The hyperfine ground state of a colour centre with 6 nuclei

A spin 3/2, S₁, has H = Σ A S₁·I (model values, MHz) with 1 × ¹⁵N (I = 1/2, A = 8), 1 × ¹³C (I = 1/2, A = 4), 3 × ¹³C (I = 1/2, A = 3) and 1 × ¹³C (I = 1/2, A = 1). Bound the lowest energy E₀.

Bounds are rounded outwards (lower ones down, upper ones up), term by term in the sums for δ. Errors come from the printed bounds.

E₀ is at least the sum of the minima of H's parts, and for spins a ≤ b a dot product lies between −a(b+1) and ab. Nucleus by nucleus, E₀ ≥ −8×(1/2)×(3/2 + 1) − 4×(1/2)×(3/2 + 1) − 3×3×(1/2)×(3/2 + 1) − 1×(1/2)×(3/2 + 1) = −27.5.

Call the groups' total spins S₂ to S₅. A star of bonds has no sign problem, so by Perron–Frobenius the ground state has each at its largest size, K = 1/2 for S₂, 1/2 for S₃, 3×1/2 = 3/2 for S₄ and 1/2 for S₅. Lieb–Mattis gives its total spin, S = |1/2 + 1/2 + 3/2 + 1/2 − 3/2| = 3/2. The collinear state gives E₀ ≤ −(3/2)×(8×1/2 + 4×1/2 + 3×3/2 + 1×1/2) = −16.5, and group by group E₀ ≥ −8×(1/2)×(3/2 + 1) − 4×(1/2)×(3/2 + 1) − 3×(3/2)×(3/2 + 1) − 1×(1/2)×(3/2 + 1) = −27.5.

Slice the couplings into nested layers, each with one coupling to a sum of spins S(…):
  4 S₁·S₂ ≥ −4×(1/2)×(3/2 + 1) = −5
  S₁·S(2,3) ≥ −1×1×(3/2 + 1) = −2.5
  2 S₁·S(2,3,4) ≥ −2×(3/2)×(5/2 + 1) = −10.5
  S₁·S(2,3,4,5) ≥ −1×(3/2)×(3 + 1) = −6
So E₀ ≥ −24.

Split S₁ into 3 spins 1/2, and minimize each alone. For spin 1/2 and A > 0 the ground state has every group up and the central spin down, mixed with single flip-flops. Its energy is −ΣAK/2 − δ, where the secular equation reads δ = Σ A²K/(2ΣAK + 2δ − A). Here 2ΣAK = 22 and A²K = 8²×1/2 = 32, 4²×1/2 = 8, 3²×3/2 = 13.5, 1²×1/2 = 0.5. The right side falls with δ, so upper and lower bounds alternate, starting from half the largest A:
  δ ≤ 4 gives δ ≥ 32/22 + 8/26 + 13.5/27 + 0.5/29 ≥ 1.454 + 0.307 + 0.5 + 0.017 = 2.278
  δ ≥ 2.278 gives δ ≤ 32/18.556 + 8/22.556 + 13.5/23.556 + 0.5/25.556 ≤ 1.725 + 0.355 + 0.574 + 0.02 = 2.674
  δ ≤ 2.674 gives δ ≥ 32/19.348 + 8/23.348 + 13.5/24.348 + 0.5/26.348 ≥ 1.6539 + 0.3426 + 0.5544 + 0.0189 = 2.5698
  δ ≥ 2.5698 gives δ ≤ 32/19.1396 + 8/23.1396 + 13.5/24.1396 + 0.5/26.1396 ≤ 1.672 + 0.3458 + 0.5593 + 0.0192 = 2.5963
So E₀ ≥ −3×(22/4 + 2.5963) = −24.2889. That does not improve on the layers.

From above, couple spins of sizes a and b to c (a ⊗ b → c), step by step. In a coupled state Sᵢ acts as gᵢS(X) (projection theorem), with g = 1 at first. Joining X to Y adds the energy G times the product S(X)·S(Y), where G = Σ A gᵢgⱼ over the bonds between them:
  Align S(3,4) to 2: g = 1/4 for spin 1/2 and 3/4 for spin 3/2.
  S₁ with S₂, 3/2 ⊗ 1/2 → 1: product (2 − 3.75 − 0.75)/2 = −1.25, G = 8, energy −10; g scales by (3.75 − 1.25)/2 = 5/4 and −1/4.
  S(1,2) with S(3,4), 1 ⊗ 2 → 1: product (2 − 2 − 6)/2 = −3, G = 4×(1/4)×(5/4) + 3×(3/4)×(5/4) = 4.0625, energy −12.1875; g scales by (2 − 3)/2 = −1/2 and 3/2.
  S(1,2,3,4) with S₅, 1 ⊗ 1/2 → 3/2: product (3.75 − 2 − 0.75)/2 = 0.5, G = 1×(−5/8) = −0.625, energy −0.3125.
So E₀ ≤ −10 − 12.1875 − 0.3125 = −22.5, with S = 3/2.

Diagonalizing 20 states certifies −23.075 ≤ E₀ ≤ −23.074 MHz. Measured from the upper end, and relative to the 6.574 that it gains below the collinear state, the errors are 67% for nuclei, 67% for groups, 14% for layers, 18% for δ and 8.7% for the coupled state. At total Sᶻ = 3/2, ⟨Sᶻ⟩ ≈ −0.792 for S₁, 0.257 for S₂, 0.350 for S₃, 1.197 for S₄ and 0.487 for S₅, which add up to it apart from rounding.